Pairing of 10 active neutrons in orbits of a spherical Nilsson potential: quasi-spin bounds

Above a frozen core, the model keeps three levels (0d3/2, 0f7/2, 1p3/2) at ε = 0, 4.8, 7.4 MeV, with room for Ω = 2, 4, 2 time-reversed pairs. All 10 neutrons are paired (seniority 0). With p_j pairs in level j, and S₊ = Σ S_j₊ creating a pair in any state,
H = 9.6 p₂ + 14.8 p₃ − G S₊S₋, G = 1.5 MeV.
Bound the lowest energy E in this sector.

Bounds are rounded outwards (lower ones down, upper ones up), and the terms that go into them to the safe side. Gaps come from the printed numbers, unless stated otherwise.

The levels are quasi-spins 1, 2, 1, with S_j₊S_j₋ = p_j(Ω_j − p_j + 1). The Fermi sea p = (2, 3, 0) gives E ≤ 28.8 − 1.5·(2·1 + 3·2) = 16.8. The total quasi-spin is ≤ 4, so its Casimir gives S₊S₋ ≤ 5·4 = 20 and E ≥ 28.8 − 1.5·20 = −1.2. The state φ that attains 20 fills each level to 5/8, and has energy (5/8)·68 − 30 ≤ 12.50.

Pair vibrations (RPA). Close the lowest two levels, with six pairs and energy 38.4. Let b = S_j₋/√Ω_j above and S_j₊/√Ω_j below. Then b†b is at most the number of excitations and [b, b†] ≤ 1, so Bogoliubov's sum of squares for true bosons, if stable, still bounds H from below. Give the bosons the coupling 0.35, and bound the other 1.15 of G by the Casimir. The modes solve
2/z + 4/(z − 9.6) + 2/(14.8 − z) = 1/0.35.
At z = 11.531 the left side is at most 0.1735 + 2.0715 + 0.6119 < 1/0.35, so this chemical potential is stable, and the roots below that are ≤ 0.633 and 11.531. Their shifts from the closed levels give the zero-point energy, and the missing pair counts at the chemical potential, so E ≥ 38.4 − 11.531 − (0.633 − 0) − (11.531 − 9.6) − 1.15·20 ≥ 1.30.

Cauchy–Schwarz. Here the hole ordering S₊S₋ = S₋S₊ + 2 does better. With weights w = 0.19, 0.5, 0.31 of sum 1, S₋S₊ ≤ Σ S_j₋S_j₊/w_j, so H ≥ Σ f_j(p_j) − 3 with convex f_j:
f₁ = −(1.5/0.19)(p + 1)(2 − p), increments 0, 15.79
f₂ = 9.6 p − (1.5/0.5)(p + 1)(4 − p), increments 3.60, 9.60, 15.60, 21.60
f₃ = 14.8 p − (1.5/0.31)(p + 1)(2 − p), increments 14.80, 24.48
The 5 smallest increments end at 15.60 (next: 15.79) and give p = (1, 3, 1), so E ≥ −15.79 + 16.8 + 5.122 − 3 ≥ 3.13.

Two-level pieces. Write H as a sum of two pieces, each with one step of the spectrum and a share of G, so that E is at least the sum of their minima. With q pairs above level k, a piece is tridiagonal in q, for two quasi-spins that Perron–Frobenius makes maximal.
k | piece | quasi-spins | q | lowest ≥
1 | 9.6 q − 0.78 S₊S₋ | 1, 3 | 3 to 5 | 16.486
2 | 5.2 q − 0.72 S₊S₋ | 3, 1 | 0 to 2 | −9.915
Piece 1 has diagonal (17.88, 27.48, 40.2) and off-diagonal −0.78·(√24, √20). Shifted by −16.486, its pivots are 1.39, 0.519, 0.29 > 0.
Piece 2 has diagonal (−7.2, −4.88, 0.32) and off-diagonal −0.72·(√20, √24). Shifted by 9.915, its pivots are 2.72, 1.22, 0.0052 > 0.
Summing both, E ≥ 6.57.

Barta. No off-diagonal element of H is positive, so E is at least the least local energy Hψ/ψ of any ψ > 0. With the amplitude Π x_j^p_j on each placement of the 5 pairs, Hψ/ψ = Σ 2ε_j p_j − G[5 + (Σ p_j/x_j)(Σ (Ω_j − p_j) x_j)]. For x = 1, 0.553, 0.34, the five lowest of the 8 fillings p and the highest are
(2, 3, 0): 28.8 − 1.5·(5 + 7.425·1.233) ≥ 7.56
(2, 1, 2): 39.2 − 1.5·(5 + 9.691·1.659) ≥ 7.58
(0, 3, 2): 58.4 − 1.5·(5 + 11.308·2.553) ≥ 7.59
(2, 2, 1): 34 − 1.5·(5 + 8.558·1.446) ≥ 7.93
(1, 2, 2): 48.8 − 1.5·(5 + 10.499·2.106) ≥ 8.13
(1, 4, 0): 38.4 − 1.5·(5 + 8.234·1.68) ≥ 10.15
So E ≥ 7.56.

The projected BCS state (S₁₊ + 0.5 S₂₊ + 0.31 S₃₊)⁵|0⟩/5! has a squared norm of about 0.184, the t⁵ coefficient of (1 + t)² (1 + 0.25 t)⁴ (1 + 0.0961 t)². It has ⟨p⟩ ≈ 1.77, 2.52, 0.709 and, from unrounded values, Σ 2ε_j⟨p_j⟩ ≤ 34.64735 and ⟨S₊S₋⟩ ≥ 17.672614, so E ≤ 34.64735 − 1.5·17.672614 ≤ 8.1385. Barta's least and greatest local energies Hψ/ψ for a converged ψ > 0 (8 components, 10 ms) give 8.1304 ≤ E ≤ 8.1305, with ⟨p⟩ ≈ 1.77, 2.52, 0.705. That upper bound is a gain of 8.6695 MeV on the sea, of which this projected state misses 0.092%.

The column G = 1.5 gives the gap from each lower bound above to 8.1305, as a share of that gain. The other two use their own gains, and retuned, unrounded bounds.
method | G = 0.375 | G = 1.5 | G = 6 | time
Casimir | 702% | 108% | 21% | <1 ms
bosons | 255% | 79% | 17% | 40 ms
Cauchy–Schwarz | 329% | 58% | 50% | 30 ms
two-level pieces | 158% | 18% | 0.91% | 8 ms
Barta | 52% | 6.6% | 0.41% | 10 ms